H₅⁴⁺ as an irregular planar cluster, lowest π state: a lower bound from the local energy, built term by term

An electron moves around these fixed nuclei, with positions (x, y, z) in bohr:
  1: charge 1 at (1.8, 1.1, 0)
  2: charge 1 at (−0.5, −1.4, 0)
  3: charge 1 at (4.4, −0.6, 0)
  4: charge 1 at (−2.1, 2.4, 0)
  5: charge 1 at (−3.6, −1.4, 0)
E is the lowest level that is odd in z. In atomic units, without the constant repulsion between the nuclei, H = −∇²/2 + V, where V is the sum over the nuclei of −(charge)/(distance from the nucleus). The lowest such state is χ = z times a positive function, as it has no nodes beyond those that its symmetry forces. Since ∇²χ = 0, ∇²(χf) = χΔf, where Δf = ∇²f + 2∇χ·∇f/χ.
A variational calculation with many Gaussians gives E ≈ −1.0479 (computed). The task is to prove a lower bound without a basis set.

Terms that are alike share a coefficient, and are written as sums:
  Σ is over all the nuclei
  Σ_A is over nucleus 1
  Σ_B is over nucleus 2
  Σ_C is over nucleus 3
  Σ_D is over nucleus 4
  Σ_F is over nucleus 5
  Σ_L is over the pair (2, 5), 3.1 apart
  Σ_M is over the pair (1, 2), 3.4 apart
  Σ_N is over the pair (1, 4), 4.1 apart
  Σ_O is over the pair (2, 4), 4.1 apart
  Σ_P is over the pair (4, 5), 4.1 apart
  Σ_U is over the triple (1, 2, 4)
Inside a sum, a, b and d are the electron's distances from the first, second and third nucleus. So |∇a| = 1 and Δa = 4/a, and c = ∇a·∇b is the cosine of the angle between the directions to the two nuclei. Also r² = x² + y² + z².

The local energy of φ = χ exp(−S) is
  W = Hφ/φ = V + ΔS/2 − |∇S|²/2.
For any state ψ of this symmetry, integration by parts gives ⟨ψ|H − W|ψ⟩ = ∫|∇ψ − ψ∇φ/φ|²/2 ≥ 0, so E ≥ inf W (Barta's inequality). Here S must be finite inside the region. It may have cusps, but no kink across a surface, which would add a delta function to W. W is concave in the coefficients of S, so optimizing them is a convex problem with one constraint for each configuration, and only a few constraints are active. Adding a multiple of f to S changes W at the rate Δf/2 − ∇S·∇f. It can raise the best bound by at most its coefficient times the sum of these rates, weighted by the active constraints' Lagrange multipliers. Limits are for ε → 0⁺. Where W diverges, the constraint is that its leading coefficient is not negative, and the rates are those of that coefficient. The rates use the printed coefficients. Multipliers and optimized values are only computed. The multipliers add up to 1, apart from those where W diverges, and negligible ones are left out. “Proved” means that W ≥ the bound was verified for all configurations by interval arithmetic on boxes, with 1/r as a coordinate far away, and with each pole bounded through its coefficient. Proved bounds are rounded down, and the gaps and their percentages come from the bounds and E as printed.

Start with S = α Σ_A(a) + β Σ_B(a) + γ Σ_C(a) + δ Σ_D(a) + η Σ_F(a), a product of orbitals on all the nuclei. W's poles at the nuclei must not be negative, so α ≥ 1/2, β ≥ 1/2, γ ≥ 1/2, δ ≥ 1/2 and η ≥ 1/2. But far away all the ∇a are parallel, so |∇S|² tends to at least 25/4, and the best bound is only −25/8. S needs each cusp only near its own nucleus.

Each new term comes from a scan of simple ones, with additive constants sized from the variational calculation. Every candidate in turn is added, with all the coefficients roughly optimized, and one is picked by how close its bound comes to the computed E, with a penalty for a long formula. The other candidates shown are sampled afterwards, favouring those that gain, but leaving out any that beat it or nearly tie. Pairs of the candidates shown are tried too, though some may be skipped. A pair is kept only if it looks clearly better than those tried that include the term picked and have no tiny coefficient. The search also tries dropping a term that it added earlier, or changing any additive constant in it. These tries are reported only when they are adopted.

Round 1. About 390 candidates are tried for a term ζf, including these:
  f = Σ_U(ln(a² + b² + d²)).
  f = Σ_B(ln(10 + a)), Δf = Σ_B(4/(a(10 + a)) − 1/(10 + a)²).
  f = ln(Σ(exp(−0.5a))), for which, with m for the sum, ∇m = Σ((−0.5 exp(−0.5a))∇a), Δm = Σ((0.25 − 2/a) exp(−0.5a)) and Δf = Δm/m − |∇m|²/m².
  f = Σ_M(ln(20 + (a − b)²)), Δf = Σ_M(8(a − b)/(a(20 + (a − b)²)) − 8(a − b)/(b(20 + (a − b)²)) + 4(1 − c)/(20 + (a − b)²) + 8(a − b)²(c − 1)/(20 + (a − b)²)²).
  f = Σ_P(ln(20 + ab)), Δf = Σ_P(4a/(b(20 + ab)) + 4b/(a(20 + ab)) + 2c/(20 + ab) − a²/(20 + ab)² − b²/(20 + ab)² − 2abc/(20 + ab)²).
  f = Σ_B(ln(3 + a)), Δf = Σ_B(4/(a(3 + a)) − 1/(3 + a)²).
With all the coefficients optimized again:
  f | best ζ | bound
  Σ_U(ln(a² + b² + d²)) | no gain (meaning under about 1% of what is left to gain)
  Σ_B(ln(10 + a)) | 31 | −1.702
  ln(Σ(exp(−0.5a))) | −1.3 | −1.075
  Σ_M(ln(20 + (a − b)²)) | −2.2 | −1.550
  Σ_P(ln(20 + ab)) | 4.3 | −2.156
  Σ_B(ln(3 + a)) | 5.4 | −1.729
Keep ln(Σ(exp(−0.5a))), so that S = α Σ_A(a) + β Σ_B(a) + γ Σ_C(a) + δ Σ_D(a) + η Σ_F(a) + ζ ln(Σ(exp(−0.5a))).
With ζ = −1.3, η = 0.1, δ = 0.07, γ = 0.06, β = 0.15 and α = 0.177, E ≥ −1.077 is proved, which leaves a gap of 0.029 to the computed E.
At the optimum, the active constraints are:
  (1) (−0.95, −0.07, 2.03), 2.5 from nucleus 2: multiplier 0.61
  (2) (3, 2.35, 0), 1.7 from nucleus 1: multiplier 0.25
  (3) (−0.7, −2.8, 0), 1.4 from nucleus 2: multiplier 0.14

Round 2. About 320 candidates are tried for a term κf, including these:
  f = Σ_L(a/(a + b)), Δf = Σ_L(4/(a(a + b)) − 2(3 + c)/(a + b)² − 4a/(b(a + b)²) + 4a(1 + c)/(a + b)³).
  f = ln(Σ(1/(5 + a))), for which, with m for the sum, ∇m = Σ((−1/(5 + a)²)∇a), Δm = Σ(2/(5 + a)³ − 4/(a(5 + a)²)) and Δf = Δm/m − |∇m|²/m².
  f = Σ_N(b/(10 + a)), Δf = Σ_N(4/(b(10 + a)) − 4b/(a(10 + a)²) − 2c/(10 + a)² + 2b/(10 + a)³).
  f = x²/(2 + r²)², Δf = 2/(2 + r²)² − 36x²/(2 + r²)³ + 24r²x²/(2 + r²)⁴.
  f = x²/(5 + r²)², Δf = 2/(5 + r²)² − 36x²/(5 + r²)³ + 24r²x²/(5 + r²)⁴.
  f = Σ_O(1/(5 + ab)), Δf = Σ_O(−4a/(b(5 + ab)²) − 4b/(a(5 + ab)²) − 2c/(5 + ab)² + 2a²/(5 + ab)³ + 2b²/(5 + ab)³ + 4abc/(5 + ab)³).
  f = ln(Σ_A(exp(−0.6a)) + 0.5 Σ_B(exp(−0.6a)) + Σ_C(exp(−0.6a)) + Σ_D(exp(−0.6a)) + Σ_F(exp(−0.6a))).
With all the coefficients optimized again:
  f | rates at (1), (2), (3) | weighted sum | best κ | bound
  Σ_L(a/(a + b)) | −0.0099, −0.010, 0.028 | −0.0046 | −0.17 | −1.0753
  ln(Σ(1/(5 + a))) | −0.0029, 0.023, 0.0022 | 0.0043 | 2.2 | −1.0685
  Σ_N(b/(10 + a)) | 0.015, −0.028, −0.028 | −0.0018 | −1.1 | −1.0746
  x²/(2 + r²)² | 0.0074, 0.0048, 0.0098 | 0.0071 | 0.068 | −1.0751
  x²/(5 + r²)² | 0.0023, −0.00019, 0.0053 | 0.0021 | 0.45 | −1.0748
  Σ_O(1/(5 + ab)) | 0.0019, 0.0068, 0.0060 | 0.0037 | 0.33 | −1.0747
  ln(Σ_A(exp(−0.6a)) + 0.5 Σ_B(exp(−0.6a)) + Σ_C(exp(−0.6a)) + Σ_D(exp(−0.6a)) + Σ_F(exp(−0.6a))) | 0.028, 0.014, −0.029 | 0.017 | 0.70 | −1.0677
Keep ln(Σ_A(exp(−0.6a)) + 0.5 Σ_B(exp(−0.6a)) + Σ_C(exp(−0.6a)) + Σ_D(exp(−0.6a)) + Σ_F(exp(−0.6a))), so that S = α Σ_A(a) + β Σ_B(a) + γ Σ_C(a) + δ Σ_D(a) + η Σ_F(a) + ζ ln(Σ(exp(−0.5a))) + κ ln(Σ_A(exp(−0.6a)) + 0.5 Σ_B(exp(−0.6a)) + Σ_C(exp(−0.6a)) + Σ_D(exp(−0.6a)) + Σ_F(exp(−0.6a))).
With κ = 0.7, ζ = −2.25, η = 0.14, δ = 0.07, γ = 0.08, β = 0.054 and α = 0.167, E ≥ −1.0679 is proved, which leaves a gap of 0.020.
At the optimum, the active constraints are:
  (1) (0.9, 0.5, 2.2), 2.5 from nucleus 1: multiplier 0.6
  (2) (−1, −2.8, 0), 1.5 from nucleus 2: multiplier 0.18
  (3) (−1, 0.5, 2), 2.8 from nucleus 2: multiplier 0.13
  (4) (−3, 3, 0), 1.1 from nucleus 4: multiplier 0.06
  (5) (2.6, 2.5, 0), 1.6 from nucleus 1: multiplier 0.03

Round 3. About 320 candidates are tried for a term νf, including these:
  f = Σ_P((a − b)³), Δf = Σ_P(−12a²/b + 48a + 12b²/a − 48b − 12ac + 12bc).
  f = ln(Σ(1/(5 + a))).
  f = ln(Σ(1/(10 + a)⁴)), for which, with m for the sum, ∇m = Σ((−4/(10 + a)⁵)∇a), Δm = Σ(20/(10 + a)⁶ − 16/(a(10 + a)⁵)) and Δf = Δm/m − |∇m|²/m².
  f = Σ_O(ln(20 + ab)), Δf = Σ_O(4a/(b(20 + ab)) + 4b/(a(20 + ab)) + 2c/(20 + ab) − a²/(20 + ab)² − b²/(20 + ab)² − 2abc/(20 + ab)²).
With all the coefficients optimized again:
  f | rates at (1), (2), (3), (4), (5) | weighted sum | best ν | bound
  Σ_P((a − b)³) | −1.9, −9.3, −3.2, 22, 8.2 | −1.7 | −0.00038 | −1.0673
  ln(Σ(1/(5 + a))) | 0.0049, 0.00040, −0.0043, 0.0050, 0.019 | 0.0033 | 2.0 | −1.0608
  ln(Σ(1/(10 + a)⁴)) | 0.018, −0.018, −0.0037, −0.049, 0.029 | 0.0050 | 0.79 | −1.0635
  Σ_O(ln(20 + ab)) | −0.0089, 0.058, 0.030, 0.14, −0.085 | 0.015 | 0.22 | −1.0655
Keep ln(Σ(1/(5 + a))), so that S = α Σ_A(a) + β Σ_B(a) + γ Σ_C(a) + δ Σ_D(a) + η Σ_F(a) + ζ ln(Σ(exp(−0.5a))) + κ ln(Σ_A(exp(−0.6a)) + 0.5 Σ_B(exp(−0.6a)) + Σ_C(exp(−0.6a)) + Σ_D(exp(−0.6a)) + Σ_F(exp(−0.6a))) + ν ln(Σ(1/(5 + a))).
With ν = 2, κ = 0.8, ζ = −2.6, η = 0.16, δ = 0.102, γ = 0.11, β = 0.078 and α = 0.187, E ≥ −1.0615 is proved, which leaves a gap of 0.014.
At the optimum, the active constraints with the largest multipliers are:
  (1) (0.94, 0.52, 2.33), 2.6 from nucleus 1: multiplier 0.58
  (2) (−1.4, −2.6, 0), 1.5 from nucleus 2: multiplier 0.17
  (3) (−1.3, 0.5, 1.7), 2.7 from nuclei 2 and 4: multiplier 0.15
  (4) (2.7, 2.7, 0), 1.8 from nucleus 1: multiplier 0.09

Round 4. About 310 candidates are tried for a term τf, including these:
  f = Σ_O(b/(3 + a)), Δf = Σ_O(4/(b(3 + a)) − 4b/(a(3 + a)²) − 2c/(3 + a)² + 2b/(3 + a)³).
  f = (x³ − 3xy²)/(5 + r²)², Δf = −44x³/(5 + r²)³ + 132xy²/(5 + r²)³ + 24r²x³/(5 + r²)⁴ − 72r²xy²/(5 + r²)⁴.
  f = ln(0.5 Σ_A(exp(−a)) + Σ_B(exp(−a)) + Σ_C(exp(−a)) + Σ_D(exp(−a)) + Σ_F(exp(−a))).
  f = ln(Σ_A(exp(−0.6a)) + Σ_B(exp(−0.6a)) + 0.5 Σ_C(exp(−0.6a)) + Σ_D(exp(−0.6a)) + Σ_F(exp(−0.6a))).
With all the coefficients optimized again:
  f | best τ | bound
  Σ_O(b/(3 + a)) | −0.038 | −1.0605
  (x³ − 3xy²)/(5 + r²)² | −0.022 | −1.0606
  ln(0.5 Σ_A(exp(−a)) + Σ_B(exp(−a)) + Σ_C(exp(−a)) + Σ_D(exp(−a)) + Σ_F(exp(−a))) | 0.075 | −1.0581
  ln(Σ_A(exp(−0.6a)) + Σ_B(exp(−0.6a)) + 0.5 Σ_C(exp(−0.6a)) + Σ_D(exp(−0.6a)) + Σ_F(exp(−0.6a))) | −0.39 | −1.0604
Keep ln(0.5 Σ_A(exp(−a)) + Σ_B(exp(−a)) + Σ_C(exp(−a)) + Σ_D(exp(−a)) + Σ_F(exp(−a))), so that S = α Σ_A(a) + β Σ_B(a) + γ Σ_C(a) + δ Σ_D(a) + η Σ_F(a) + ζ ln(Σ(exp(−0.5a))) + κ ln(Σ_A(exp(−0.6a)) + 0.5 Σ_B(exp(−0.6a)) + Σ_C(exp(−0.6a)) + Σ_D(exp(−0.6a)) + Σ_F(exp(−0.6a))) + ν ln(Σ(1/(5 + a))) + τ ln(0.5 Σ_A(exp(−a)) + Σ_B(exp(−a)) + Σ_C(exp(−a)) + Σ_D(exp(−a)) + Σ_F(exp(−a))).
With τ = 0.08, ν = 2.1, κ = 0.8, ζ = −2.869, η = 0.13, δ = 0.101, γ = 0.09, β = 0.088 and α = 0.17, E ≥ −1.0587 is proved, which leaves a gap of 0.011.
At the optimum, the active constraints are:
  (1) (1.56, 0.78, 2.05), 2.1 from nucleus 1: multiplier 0.34
  (2) (−0.5, −0.4, 2.2), 2.4 from nucleus 2: multiplier 0.21
  (3) (−1.6, 1.2, 1.6), 2.1 from nucleus 4: multiplier 0.2
  (4) (−1, −2.8, 0), 1.5 from nucleus 2: multiplier 0.18
  (5) (2.6, 2.3, 0), 1.4 from nucleus 1: multiplier 0.05
  (6) (1/ε, 0.1/ε, 0), far away: multiplier 0.02

Round 5. About 300 candidates are tried for a term ξf, including these:
  f = ln(Σ(1/(30 + a²))), for which, with m for the sum, ∇m = Σ((−2a/(30 + a²)²)∇a), Δm = Σ(8a²/(30 + a²)³ − 10/(30 + a²)²) and Δf = Δm/m − |∇m|²/m².
  f = Σ_U(1/(a + b + d)).
  f = ln(Σ_A(exp(−0.6a)) + Σ_B(exp(−0.6a)) + 0.5 Σ_C(exp(−0.6a)) + Σ_D(exp(−0.6a)) + Σ_F(exp(−0.6a))).
  f = x²/(20 + r²), Δf = 2/(20 + r²) − 18x²/(20 + r²)² + 8r²x²/(20 + r²)³.
With all the coefficients optimized again:
  f | rates at (1), (2), (3), (4), (5), (6) | weighted sum | best ξ | bound
  ln(Σ(1/(30 + a²))) | −0.0060, −0.010, −0.032, 0.0019, 0.012, 0 | −0.0096 | −0.24 | −1.0565
  Σ_U(1/(a + b + d)) | 0.0048, 0.0035, −0.0040, 0.0088, 0.0079, 0 | 0.0035 | 0.44 | −1.0569
  ln(Σ_A(exp(−0.6a)) + Σ_B(exp(−0.6a)) + 0.5 Σ_C(exp(−0.6a)) + Σ_D(exp(−0.6a)) + Σ_F(exp(−0.6a))) | 0.016, 0.044, −0.096, −0.10, −0.096, 0.87 | −0.0099 | −0.63 | −1.0553
  x²/(20 + r²) | −0.0017, 0.036, −0.0079, 0.022, −0.065, 0 | 0.0061 | 0.071 | −1.0578
Keep ln(Σ_A(exp(−0.6a)) + Σ_B(exp(−0.6a)) + 0.5 Σ_C(exp(−0.6a)) + Σ_D(exp(−0.6a)) + Σ_F(exp(−0.6a))), so that S = α Σ_A(a) + β Σ_B(a) + γ Σ_C(a) + δ Σ_D(a) + η Σ_F(a) + ζ ln(Σ(exp(−0.5a))) + κ ln(Σ_A(exp(−0.6a)) + 0.5 Σ_B(exp(−0.6a)) + Σ_C(exp(−0.6a)) + Σ_D(exp(−0.6a)) + Σ_F(exp(−0.6a))) + ν ln(Σ(1/(5 + a))) + τ ln(0.5 Σ_A(exp(−a)) + Σ_B(exp(−a)) + Σ_C(exp(−a)) + Σ_D(exp(−a)) + Σ_F(exp(−a))) + ξ ln(Σ_A(exp(−0.6a)) + Σ_B(exp(−0.6a)) + 0.5 Σ_C(exp(−0.6a)) + Σ_D(exp(−0.6a)) + Σ_F(exp(−0.6a))).
With ξ = −0.6, τ = 0.11, ν = 2, κ = 0.8, ζ = −2.09, η = 0.147, δ = 0.121, γ = 0.136, β = 0.0879 and α = 0.146, E ≥ −1.0556 is proved, which leaves a gap of 0.0077.

In all, S = 0.146 Σ_A(a) + 0.0879 Σ_B(a) + 0.136 Σ_C(a) + 0.121 Σ_D(a) + 0.147 Σ_F(a) − 2.09 ln(Σ(exp(−0.5a))) + 0.8 ln(Σ_A(exp(−0.6a)) + 0.5 Σ_B(exp(−0.6a)) + Σ_C(exp(−0.6a)) + Σ_D(exp(−0.6a)) + Σ_F(exp(−0.6a))) + 2 ln(Σ(1/(5 + a))) + 0.11 ln(0.5 Σ_A(exp(−a)) + Σ_B(exp(−a)) + Σ_C(exp(−a)) + Σ_D(exp(−a)) + Σ_F(exp(−a))) − 0.6 ln(Σ_A(exp(−0.6a)) + Σ_B(exp(−0.6a)) + 0.5 Σ_C(exp(−0.6a)) + Σ_D(exp(−0.6a)) + Σ_F(exp(−0.6a)))
gives E ≥ −1.0556. The gap is 0.73% of the binding energy, −E.